Moment hierarchy for the spin-1/2 Heisenberg model on the star lattice with centred dodecagons, J = (1, 1, 0.3)

Spins 1/2 sit on the infinite star lattice with centred dodecagons. Its 2D cell has seven sites (A, B1 to B6), and B5(1,−1) is B5 shifted by (1,−1) cells. Each cell's 21 bonds form three symmetry classes:
class 1, J₁ = 1: B1–B2, B1–B3, B2–B3, B4–B5, B4–B6, B5–B6 (making triangles)
class 2, J₂ = 1: B1–B5(1,−1), B2–B4, B3–B6(1,0) (making dimers)
class 3, J₃ = 0.3: A–B1(0,1), A–B1(−1,1), A–B2, A–B2(0,1), A–B3, A–B3(−1,1), A–B4, A–B4(0,1), A–B5, A–B5(1,0), A–B6(1,0), A–B6(0,1) (spokes, making a connected net)
H = Σ J Sᵢ·Sⱼ counts each bond once, with ħ = 1. Bound the ground-state energy per site, e.

Bounds and proved ranges are rounded outwards (lower ends down, upper ends up), and a tiny safety margin can shift even round values. Gaps and percentages come from the printed numbers.

Let c₁, c₂, c₃ be the means of ⟨S·S⟩ over each class. Then e = (6/7)c₁ + (3/7)c₂ + (18/35)c₃. Squares give a first bound. Their four-spin terms cancel by S×S = iS, and an unbonded pair is given its extreme S·S.
Let S be B1's spin, and L₁ the sum over B2, B3, L₂ the spin of B5(1,−1) and L₃ the sum over A(0,−1), A(1,−1). For U = −2.03 S − 0.41 L₁ − 0.5 L₂ − 0.18 L₃ + iS×(0.81 L₁ + L₂ + 0.36 L₃) and V = 1.01 + S·(0.81 L₁ + L₂ + 0.36 L₃),
  0 ≤ U†·U + V² = 4.110775 + 5.2691 S·L₁ + 6.11 S·L₂ + 2.6604 S·L₃ + 0.660175 L₁² + 1.625 L₁·L₂ + 0.585 L₁·L₃ + L₂² + 0.72 L₂·L₃ + 0.1296 L₃².
On average S·L₁ = 2c₁, S·L₂ = c₂, S·L₃ = 2c₃, L₁² = 1.5 + 2c₁, L₁·L₂ ≤ 0.5, L₁·L₃ ≤ 0.5 + 2c₃, L₂² = 0.75, L₂·L₃ = 2c₃ and L₃² ≤ 2, so 11.85855 c₁ + 6.11 c₂ + 7.9308 c₃ ≥ −577219/80000.
Multiplying by 0.07014 gives e ≥ −0.50608 + R, with the remainder R = 0.02539 c₁ + 0.00002 c₂ − 0.04199 c₃ (rounded away from zero). Since c₁ ≥ −3/4, c₂ ≥ −3/4 and c₃ ≤ 1/4, R ≥ −0.02956. So e ≥ −0.5357.

Any state bounds e from above. These repeat a unit along the given cell vectors, perhaps with commuting or disjoint gates on top, so that interval arithmetic can evaluate them on the infinite lattice.
optimized unit | repeated by | e ≤
28 unentangled spins | (2,−4) (1,0) | −0.2271
28 spins with 84 commuting gates exp(−iθSᶻSᶻ), one a bond, in local axes | (2,−4) (1,0) | −0.3509
one 14-site cluster | (1,0) (1,−2) | −0.3570
one 14-site cluster joined by three 4-site and one 2-site gate | (1,0) (1,−2) | −0.3826

The matrix ⟨P†Q⟩ over any list of operators is positive semidefinite in every state. A ground state averaged over symmetries keeps its energy, so entries can be equated under translations and 12 point operations, and many vanish or coincide by spin symmetries and time reversal. Optimizing over the remaining entries, or moments, is a semidefinite program, whose dual certificate is verified in interval arithmetic. Lists are centred on A and B1, with 1 included, and reach is the sum of an operator's sites' distances from the centre, in bonds. For example, with A, B2, B3 as sites 0 to 2, the matrix's real part, summed over components, includes
P \ Q | S₀ | S₁ | S₂ | iS₀×S₁ | iS₀×S₂
S₀ | 3/4 | c₃ | c₃ | −c₃ | −c₃
S₁ | c₃ | 3/4 | c₁ | c₃ | 0
S₂ | c₃ | c₁ | 3/4 | 0 | c₃
iS₀×S₁ | −c₃ | c₃ | 0 | 3/8 − (1/2)c₃ | (1/2)c₁
iS₀×S₂ | −c₃ | 0 | c₃ | (1/2)c₁ | 3/8 − (1/2)c₃

rung | operators added (how many at each centre) | moments | e ≥ | relative gap to −0.3826 | uncertified c₁, c₂, c₃ | seconds
1 | Sᵢ to reach 1 (13+6) | 12 | −0.6916 | 81% | −0.37, −0.67, −0.17 | <0.1
2 | Sᵢ to reach 4 (91+95) | 136 | −0.6915 | 81% | −0.37, −0.67, −0.17 | 0.2
3 | Sᵢ·Sⱼ on bonds to reach 3 (48+34) | 248 | −0.5164 | 35% | −0.25, −0.65, −0.05 | 0.5
4 | Sᵢ×Sⱼ on bonds to reach 3 (48+34) | 466 | −0.4507 | 18% | −0.25, −0.44, −0.09 | 0.9
5 | rank-2 SᵢSⱼ on bonds to reach 3 (48+34) | 466 | −0.4507 | 18% | −0.25, −0.44, −0.09 | 0.8
6 | products of spins two steps apart to reach 2 (198+72) | 1332 | −0.4409 | 15% | −0.22, −0.48, −0.09 | 2
7 | three-spin products to reach 3 (408+156) | 4458 | −0.4212 | 10% | −0.21, −0.47, −0.07 | 41
Rank 2 is the symmetric traceless part of the tensor product, and pairs two steps apart get all three products. Three-spin products live on connected triples, as Sᵢ(Sⱼ·Sₖ) and Sᵢ·(Sⱼ×Sₖ). The levels of a two-arm star require c₁ + c₂ ≥ −1, but rungs 1 and 2 have −1.04 and −1.04. Rung 3 has −0.90.

Starting from rung 6's −0.4409, each group of operators is either dropped or extended by one shell, and the extensions' gains were used to choose rung 7:
operators | e ≥ if dropped | next reach (how many) | moments | e ≥ if extended
Sᵢ | −0.4552 | 5 (163+131) | 1402 | −0.4404
Sᵢ·Sⱼ on bonds | −0.4437 | 4 (60+53) | 1522 | −0.4408
Sᵢ×Sⱼ on bonds | −0.4524 | 4 (60+53) | 1709 | −0.4406
rank-2 SᵢSⱼ on bonds | −0.4412 | 4 (60+53) | 1899 | −0.4408
products of spins two steps apart | −0.4507 | 3 (270+186) | 2485 | −0.4394
three-spin products | absent | 2 (264+40) | 2725 | −0.4264
Dropping Sᵢ costs most, 0.0143 or 25% of that rung's gap. Of the extensions that were run, that of three-spin products gains most, 0.0145 or 25% of that rung's gap. Adding Sᵢ·Sⱼ on bonds gained 0.1751 at first, but only 0.0028 of that is lost by dropping them now.

Rung 7 raises the −0.5357 worked out above to −0.4212, with a separate certificate that isn't printed. So −0.4212 ≤ e ≤ −0.3826, which is 0.1555 to 0.1941 below the unentangled state's −0.2271. Minimizing and maximizing a mean under rung 6 and e ≤ −0.3826 bounds it too.
symmetry-averaged mean | rung 7, uncertified | best trial state | proved range
c₁ | −0.211 | −0.165 | −0.251 to −0.083
c₂ | −0.474 | −0.527 | −0.711 to −0.213
c₃ | −0.073 | −0.030 | −0.153 to 0.045
S·S on A–B1 (2 steps) | 0.060 | not run | −0.242 to 0.211
S·S on A–A(1,0) (2 steps) | 0.133 | not run | ≥ −0.219
S·S on A–B2(1,0) (3 steps) | −0.111 | not run | ≥ −0.397
S·S on A–B1(1,0) (3 steps) | 0.046 | not run | not run
S·S on A–B1(0,−1) (4 steps) | 0.054 | not run | not run

At other values of J₂, rung 6 and a state with commuting gates, its repeating unit and angles chosen afresh for each row, give these bounds, beside the rung's uncertified means:
J₂ | e ≥ | e ≤ | relative gap | c₁ | c₂ | c₃ | S·S on A–B1
0.25 | −0.3144 | −0.2758 | 14% | −0.25 | −0.25 | −0.14 | 0.09
0.5 | −0.3489 | −0.2810 | 24% | −0.24 | −0.37 | −0.12 | 0.09
0.75 | −0.3920 | −0.3104 | 26% | −0.23 | −0.43 | −0.11 | 0.08
1.25 | −0.4941 | −0.4107 | 20% | −0.21 | −0.52 | −0.07 | 0.06
1.5 | −0.5533 | −0.4826 | 15% | −0.18 | −0.59 | −0.05 | 0.03
2 | −0.6901 | −0.6428 | 7.4% | −0.12 | −0.68 | −0.02 | 0.0002